LiB⁷⁺ at a bond length of 4, lowest π state: bounding the electron's mean position along the axis from both sides by a moment bootstrap

An electron moves around two fixed nuclei on the z axis: A, of charge 5, at z = −2, and B, of charge 3, at z = 2. The boron nucleus is A, not B. The electron's distances are a from A and b from B. E is the lowest level with angular momentum 1 about the z axis. In atomic units, without the constant Coulomb energy between A and B,
  H = −∇²/2 + V, with V = −5/a − 3/b.
Take it as known from a trial state that E ≤ −3.86795. The trial state's other means are not bounds, however. The task is to bound the electron's mean position along the axis in the exact state, without a basis set.

The configurations are |a − b| ≤ 4 ≤ a + b. Let c = (a² + b² − 16)/(2ab), the cosine of the angle between the directions to A and B. The lowest state is unique and has no nodes beyond those that its symmetry forces, so it is χ times a function of a and b, where χ = x + iy. As ∇²χ = 0, ∇²(χf) = χΔf, where Δf = ∇²f + 2∇χ·∇f/χ. Then
  |∇a|² = 1, |∇b|² = 1, ∇a·∇b = c, Δa = 4/a, Δb = 4/b.
The quantity to bound is the mean of O = a²/8 − b²/8. In the trial state, which comes from a large variational calculation, this mean is about −1.954 (computed).

Let ψ be the lowest state, ⟨X⟩ the mean of X with weight |ψ|², and g = ∇ ln(ψ/χ). For any function f, ⟨f(H − E)⟩ = 0, which after integrating by parts reads
  ⟨f|g|²/2 + f(V − E) − Δf/4⟩ = 0.
For any vector field Y, integrating by parts gives
  ⟨Y·g + div Y/2⟩ = 0,
where div includes the weight |χ|², so that div(h∇v) = ∇h·∇v + hΔv. Here Y and ∇f must stay bounded near the charges, have no jumps, and grow at most like a power, so that no boundary term is left. The bootstrap keeps a few of these identities, forgets that they come from a wave function, and allows any probability distribution of the configuration and of g that satisfies them. The bound is the most extreme mean of any allowed distribution. An identity that this distribution already satisfies can't improve it alone. One that it violates may not either, if other distributions tie with it. To prove a bound, add the identities with multipliers, so that f and Y become sums. Completing the square in g gives
  ⟨f(V − E) − Δf/4 + div Y/2 − |Y|²/(2f)⟩ ≤ 0, provided that f ≥ 0.
As f ≥ 0, this stays true with E raised to −3.86795. Call the function in these brackets U. Then if O + U ≥ C everywhere, ⟨O⟩ ≥ C, and if O − U ≤ C everywhere, ⟨O⟩ ≤ C. “Proved” means that this was verified rigorously for all configurations by Bernstein subdivision. Proved bounds are rounded outwards. Limits are for ε → 0⁺, and a vanishing probability can still add to a mean that is large there. The distributions are rounded, so they meet even the kept identities only to within about 3% of their terms.

Each round scans a list of 27 simple identities (26 for the upper bound) for single additions, taking each f with its matching Y. It also looks for groups, by adding all the identities up to some degree and, if they gain, dropping the least useful in turn. It sets aside additions that gain too little, are numerically doubtful, or would bring more than 6 new identities or 14 in all. Of the rest it keeps the one with the largest estimate of ln(old gap/new gap)/(n + 1), even if another has a better bound. Here n is the number of identities added, and the gap is to the trial state's mean of O. Any other additions shown are picked afterwards, and only if their bounds are worse and don't nearly tie. The tests on the distributions also come afterwards, and play no part in the choice.

First the lower bound. Start with (1), (2) and (3):
  (1) f = 1: ⟨|g|²⟩/2 − 5⟨1/a⟩ − 3⟨1/b⟩ − E = 0.
  (2) Y = ∇a: ⟨∇a·g⟩ + 2⟨1/a⟩ = 0.
  (3) Y = ∇b: ⟨∇b·g⟩ + 2⟨1/b⟩ = 0.
No bound is found with these alone, so the search first adds (4), (5) and (6):
  (4) f = b: ⟨b|g|²⟩/2 − ⟨1/b⟩ − 3 − 5⟨b/a⟩ − E⟨b⟩ = 0.
  (5) Y = b∇a: ⟨b∇a·g⟩ + 2⟨b/a⟩ + ⟨c⟩/2 = 0.
  (6) Y = b∇b: ⟨b∇b·g⟩ + 5/2 = 0.
With f = 0.016 + 1.576b and Y = (4b − 0.15)∇a + (1.014 − 0.04b)∇b, ⟨O⟩ ≥ −2.026 is proved.
The allowed distribution with the smallest ⟨O⟩ is about this one (computed), which no wave function has:
  probability 0.79 at a = 0.76, b = 3.89 (on the side of A), with g = −2.51∇a − 0.14∇b
  probability 0.2 at a = 0.93, b = 4.93 (on the axis, on the side of A), with g = −2.51∇a − 0.1∇b
  probability 0.01 at a = 1.15, b = 2.85 (between A and B, on the side of A), with g = −2.5∇a − 0.2∇b

Round 1. Some of the candidate identities, tested on this distribution with E = −3.86795:
  (7) f = a²b: ⟨a²b|g|²⟩/2 − ⟨a²/b⟩ − 5⟨b⟩/2 − 3⟨a²⟩ − 5⟨ab⟩ − ⟨ac⟩ − E⟨a²b⟩ = 0.
    Here the left side is 8.6 − 0.2 − 10.2 − 1.9 − 16.4 − 0.1 + 10.3 ≈ −9.9.
  (8) Y = a²b∇b: ⟨a²b∇b·g⟩ + 5⟨a²⟩/2 + ⟨abc⟩ = 0.
    Here the left side is −2.17 + 1.61 + 0.77 ≈ 0.21.
  (9) f = a: ⟨a|g|²⟩/2 − ⟨1/a⟩ − 5 − 3⟨a/b⟩ − E⟨a⟩ = 0.
    Here the left side is 2.55 − 1.26 − 5.00 − 0.59 + 3.09 ≈ −1.21.
  (10) Y = a∇a: ⟨a∇a·g⟩ + 5/2 = 0.
    Here the left side is −2.01 + 2.50 ≈ 0.49.
  (11) Y = a∇b: ⟨a∇b·g⟩ + 2⟨a/b⟩ + ⟨c⟩/2 = 0.
    Here the left side is −0.469 + 0.392 + 0.076 ≈ −0.001.
  (12) Y = a²b∇a: ⟨a²b∇a·g⟩ + 3⟨ab⟩ + ⟨a²c⟩/2 = 0.
    Here the left side is −6.76 + 9.86 + 0.07 ≈ 3.17.
Adding identities to those kept so far would give (computed):
  (9), (10) and (11): ⟨O⟩ ≥ −2.001
  (7), (8) and (12): ⟨O⟩ ≥ −1.978
  (11): ⟨O⟩ ≥ −2.023
Keep (7), (8) and (12). Leaving one of them out would give, for example (computed):
  (7) and (8) alone: no gain (meaning under about 1% of what is left to gain)
  (7) and (12) alone: no gain
With f = 0.0012 + 1.1643b + 0.0003a²b and Y = (−0.33 + 3b + 0.0203a²b)∇a + (0.874 − 0.07b − 0.021a²b)∇b, ⟨O⟩ ≥ −1.98 is proved.
The allowed distribution with the smallest ⟨O⟩ is about this one (computed), which no wave function has:
  probability 0.794 at a = 0.73, b = 4.03 (on the side of A), with g = −2.51∇a − 0.12∇b
  probability 0.094 at a = 1.7, b = 5.7 (on the axis, on the side of A), with g = −2.57∇a − 0.019∇b
  probability 0.084 at a = 2.4, b = 2.8 (on the side of A), with g = −2.57∇a − 0.1∇b
  probability 0.028 at a = 0.3, b = 3.7 (between A and B, on the side of A), with g = −2.5∇a − 0.14∇b

Round 2. Some of the candidate identities, tested on this distribution with E = −3.86795:
  (13) f = a²: ⟨a²|g|²⟩/2 − 5/2 − 3⟨a²/b⟩ − 5⟨a⟩ − E⟨a²⟩ = 0.
    Here the left side is 3.85 − 2.50 − 0.98 − 4.75 + 4.57 ≈ 0.19.
  (14) Y = a²∇b: ⟨a²∇b·g⟩ + 2⟨a²/b⟩ + ⟨ac⟩ = 0.
    Here the left side is −0.714 + 0.652 + 0.192 ≈ 0.130.
  (15) Y = a²∇a: ⟨a²∇a·g⟩ + 3⟨a⟩ = 0.
    Here the left side is −3.01 + 2.85 ≈ −0.16.
  (16) Y = ab∇b: ⟨ab∇b·g⟩ + 5⟨a⟩/2 + ⟨bc⟩/2 = 0.
    Here the left side is −3.13 + 2.37 + 0.41 ≈ −0.35.
  (10) as above.
    Here the left side is −2.41 + 2.50 ≈ 0.09.
  (17) Y = b²∇a: ⟨b²∇a·g⟩ + 2⟨b²/a⟩ + ⟨bc⟩ = 0.
    Here the left side is −43.1 + 42.0 + 0.8 ≈ −0.3.
Adding identities to those kept so far would give (computed):
  (16): ⟨O⟩ ≥ −1.9759
  (10): ⟨O⟩ ≥ −1.9771
  (13), (14) and (15): ⟨O⟩ ≥ −1.9626
  (17): ⟨O⟩ ≥ −1.9751
Keep (13), (14) and (15). Leaving one of them out would give, for example (computed):
  (13) and (14) alone: ⟨O⟩ ≥ −1.9726
  (13) and (15) alone: ⟨O⟩ ≥ −1.9761
With f = 2.41546 + 0.924b − 0.126a² + 0.0227a²b and Y = (5.68 + 2.4b − 0.4a² + 0.09a²b)∇a + (0.805 − 0.068b + 0.16a² − 0.044a²b)∇b, ⟨O⟩ ≥ −1.963 is proved.
The allowed distribution with the smallest ⟨O⟩ is about this one (computed), which no wave function has:
  probability 0.521 at a = 0.63, b = 4.06 (on the side of A), with g = −2.5∇a − 0.085∇b
  probability 0.25 at a = 1.27, b = 3.43 (on the side of A), with g = −2.5∇a − 0.11∇b
  probability 0.12 at a = 1.83, b = 4.46 (on the side of A), with g = −2.54∇a − 0.059∇b
  probability 0.1 at a = 1.3, b = 5.3 (on the axis, on the side of A), with g = −2.54∇a − 0.044∇b
  probability 0.009 at a = 0.1, b = 3.9 (between A and B, on the side of A), with g = −2.5∇a − 0.09∇b

Round 3. Some of the candidate identities, tested on this distribution with E = −3.86795:
  (10) as above.
    Here the left side is −2.51 + 2.50 ≈ −0.01.
  (17) as above.
    Here the left side is −42.6 + 41.6 + 0.8 ≈ −0.2.
  (11) as above.
    Here the left side is −0.559 + 0.495 + 0.079 ≈ 0.015.
Adding identities to those kept so far would give (computed):
  (10): ⟨O⟩ ≥ −1.9625
  (17): ⟨O⟩ ≥ −1.9597
  (11): ⟨O⟩ ≥ −1.9614
Keep (17). With f = 1.113 + 1.0255b − 0.062a² + 0.00236a²b and Y = (2.007 + 2.95b − 0.14a² − 0.048b² + 0.015a²b)∇a + (0.8014 − 0.074b + 0.03a² − 0.0117a²b)∇b, ⟨O⟩ ≥ −1.9599 is proved.
One more round was tried, but did not end in a better proved bound.

Now the upper bound. Start with (1), (2) and (3).
No bound is found with these alone, so the search first adds (13), (14) and (15).
With f = 2.39 + 0.065a² and Y = (6.1 − 0.2a²)∇a + (0.37 + 0.3a²)∇b, ⟨O⟩ ≤ −1.65 is proved.
The allowed distribution with the largest ⟨O⟩ is about this one (computed), which no wave function has:
  probability 0.763 at a = 0.97, b = 3.74 (on the side of A), with g = −2.41∇a − 0.27∇b
  probability 0.2 at a = 0.5, b = 4.5 (on the axis, on the side of A), with g = −2.51∇a − 0.18∇b
  probability 0.037 at a = 4.7, b = 1.9 (on the side of B), with g = −0.44∇a − 1.83∇b
  probability 0.013ε at a = 4 + ε, b = ε (at B), with g = −0.845∇a − 1.51∇b

Round 1. Some of the candidate identities, tested on this distribution with E = −3.86795:
  (6) as above.
    Here the left side is −2.32 + 2.50 ≈ 0.18.
  (5) as above.
    Here the left side is −9.29 + 9.51 + 0.05 ≈ 0.27.
  (9) as above.
    Here the left side is 2.85 − 1.19 − 5.00 − 1.09 + 3.92 ≈ −0.51.
  (11) as above.
    Here the left side is −0.565 + 0.727 + 0.054 ≈ 0.216.
Adding identities to those kept so far would give (computed):
  (6): no gain
  (5) and (9): ⟨O⟩ ≤ −1.763
  (11): ⟨O⟩ ≤ −1.713
Keep (5) and (9). Leaving one of them out would give, for example (computed):
  (9) alone: ⟨O⟩ ≤ −1.713
  (5) alone: ⟨O⟩ ≤ −1.725
With f = 1.972 − 0.06a + 0.085a² and Y = (3.5 + 0.35b − 0.12a²)∇a + (0.41 + 0.27a²)∇b, ⟨O⟩ ≤ −1.757 is proved.
The allowed distribution with the largest ⟨O⟩ is about this one (computed), which no wave function has:
  probability 0.888 at a = 0.96, b = 3.91 (on the side of A), with g = −2.39∇a − 0.33∇b
  probability 0.087 at a = 1.24, b = 4.75 (on the side of A), with g = −2.45∇a − 0.41∇b
  probability 0.022 at a = 5.3, b = 3.2 (on the side of B), with g = −0.31∇a − 1.98∇b
  probability 0.003 at a = 3.9, b = 0.1 (between A and B, on the side of B), with g = −0.564∇a − 1.49∇b
  probability 0.2ε at a = ε, b = 4 + ε (at A), with g = −2.48∇a − 0.21∇b

Round 2. Some of the candidate identities, tested on this distribution with E = −3.86795:
  (18) Y = ab∇a: ⟨ab∇a·g⟩ + 5⟨b⟩/2 + ⟨ac⟩/2 = 0.
    Here the left side is −10.00 + 9.89 + 0.08 ≈ −0.03.
  (11) as above.
    Here the left side is −0.830 + 0.788 + 0.048 ≈ 0.006.
  (7) as above.
    Here the left side is 16.6 − 0.9 − 9.9 − 4.8 − 21.1 − 0.2 + 22.5 ≈ 2.2.
  (12) as above.
    Here the left side is −12.6 + 12.7 + 0.2 ≈ 0.3.
  (8) as above.
    Here the left side is −6.92 + 4.04 + 0.69 ≈ −2.19.
  (19) f = ab: ⟨ab|g|²⟩/2 − ⟨a/b⟩ − ⟨b/a⟩ − 3⟨a⟩ − 5⟨b⟩ − ⟨c⟩/2 − E⟨ab⟩ = 0.
    Here the left side is 12.6 − 0.4 − 4.8 − 3.3 − 19.8 − 0.05 + 16.3 ≈ 0.6.
  (16) as above.
    Here the left side is −3.21 + 2.72 + 0.21 ≈ −0.28.
Adding identities to those kept so far would give (computed):
  (18): no gain
  (11): ⟨O⟩ ≤ −1.765
  (7), (8) and (12): ⟨O⟩ ≤ −1.888
  (16), (18) and (19): ⟨O⟩ ≤ −1.780
Keep (7), (8) and (12). Leaving one of them out would give, for example (computed):
  (7) and (12) alone: ⟨O⟩ ≤ −1.792
  (7) and (8) alone: ⟨O⟩ ≤ −1.772
With f = 7.03 + 0.05a − 0.1057a² + 0.036a²b and Y = (13.8 + 0.95b − 0.8a² + 0.2a²b)∇a + (0.94 + 0.6a² − 0.14a²b)∇b, ⟨O⟩ ≤ −1.885 is proved.
The allowed distribution with the largest ⟨O⟩ is about this one (computed), which no wave function has:
  probability 0.512 at a = 1.18, b = 4.15 (on the side of A), with g = −2.49∇a − 0.14∇b
  probability 0.23 at a = 0.79, b = 3.21 (between A and B, on the side of A), with g = −2.37∇a − 0.15∇b
  probability 0.22 at a = 0.59, b = 4.59 (on the axis, on the side of A), with g = −2.57∇a − 0.13∇b
  probability 0.027 at a = 2.7, b = 4.5 (on the side of A), with g = −2.48∇a − 0.095∇b
  probability 0.004 at a = 0.03, b = 4 (on the side of A), with g = −2.5∇a − 0.13∇b
  probability 0.004 at a = 3.55, b = 0.45 (between A and B, on the side of B), with g = −0.868∇a − 1.27∇b
  probability 0.003 at a = 6.1, b = 2.6 (on the side of B), with g = −0.85∇a − 1.41∇b

Round 3. Some of the candidate identities, tested on this distribution with E = −3.86795:
  (10) as above.
    Here the left side is −2.50 + 2.50 ≈ 0.00.
  (16) as above.
    Here the left side is −2.85 + 2.55 + 0.45 ≈ 0.15.
  (4) as above.
    Here the left side is 12.8 − 0.3 − 3.0 − 25.1 + 15.5 ≈ −0.1.
  (6) as above.
    Here the left side is −2.97 + 2.50 ≈ −0.47.
Adding identities to those kept so far would give (computed):
  (10): no gain
  (16): ⟨O⟩ ≤ −1.894
  (4): ⟨O⟩ ≤ −1.910
  (6): ⟨O⟩ ≤ −1.890
Keep (4). With f = 7.0309 − 0.015a − b − 0.134a² + 0.0745a²b and Y = (14.97 − 1.85b − 0.89a² + 0.3a²b)∇a + (0.124 + 0.56a² − 0.12a²b)∇b, ⟨O⟩ ≤ −1.908 is proved.
The allowed distribution with the largest ⟨O⟩ is about this one (computed), which no wave function has:
  probability 0.732 at a = 1.01, b = 4.06 (on the side of A), with g = −2.49∇a − 0.063∇b
  probability 0.13 at a = 0.72, b = 4.72 (on the axis, on the side of A), with g = −2.7∇a − 0.05∇b
  probability 0.1 at a = 0.8, b = 3.2 (between A and B, on the side of A), with g = −2.34∇a − 0.061∇b
  probability 0.019 at a = 3.6, b = 4.8 (on the side of A), with g = −2.6∇a + 0.016∇b
  probability 0.011 at a = 0.05, b = 3.95 (between A and B, on the side of A), with g = −2.49∇a − 0.04∇b
  probability 0.005 at a = 5.1, b = 2 (on the side of B), with g = −0.697∇a − 1.58∇b
  probability 0.003 at a = 3.6, b = 0.4 (between A and B, on the side of B), with g = −0.813∇a − 1.29∇b

Round 4. Some of the candidate identities, tested on this distribution with E = −3.86795:
  (18) as above.
    Here the left side is −10.3 + 10.1 + 0.10 ≈ −0.1.
  (16) as above.
    Here the left side is −2.78 + 2.55 + 0.43 ≈ 0.20.
  (20) Y = b²∇b: ⟨b²∇b·g⟩ + 3⟨b⟩ = 0.
    Here the left side is −12.2 + 12.2 ≈ 0.0.
  (21) f = a³: ⟨a³|g|²⟩/2 − 9⟨a⟩/2 − 3⟨a³/b⟩ − 5⟨a²⟩ − E⟨a³⟩ = 0.
    Here the left side is 7.16 − 4.58 − 3.23 − 6.47 + 9.84 ≈ 2.72.
  (10) as above.
    Here the left side is −2.51 + 2.50 ≈ −0.01.
Adding identities to those kept so far would give (computed):
  (18): no gain
  (16): ⟨O⟩ ≤ −1.917
  (20): no gain
  (21): ⟨O⟩ ≤ −1.918
  (10): ⟨O⟩ ≤ −1.912
Keep (21). With f = 6.8857 − 0.01a − b − 0.1559a² + 0.006a³ + 0.08a²b and Y = (14.85 − 1.91b − 0.85a² + 0.3a²b)∇a + (0.084 + 0.54a² − 0.104a²b)∇b, ⟨O⟩ ≤ −1.917 is proved.

Together, −1.9599 ≤ ⟨O⟩ ≤ −1.917.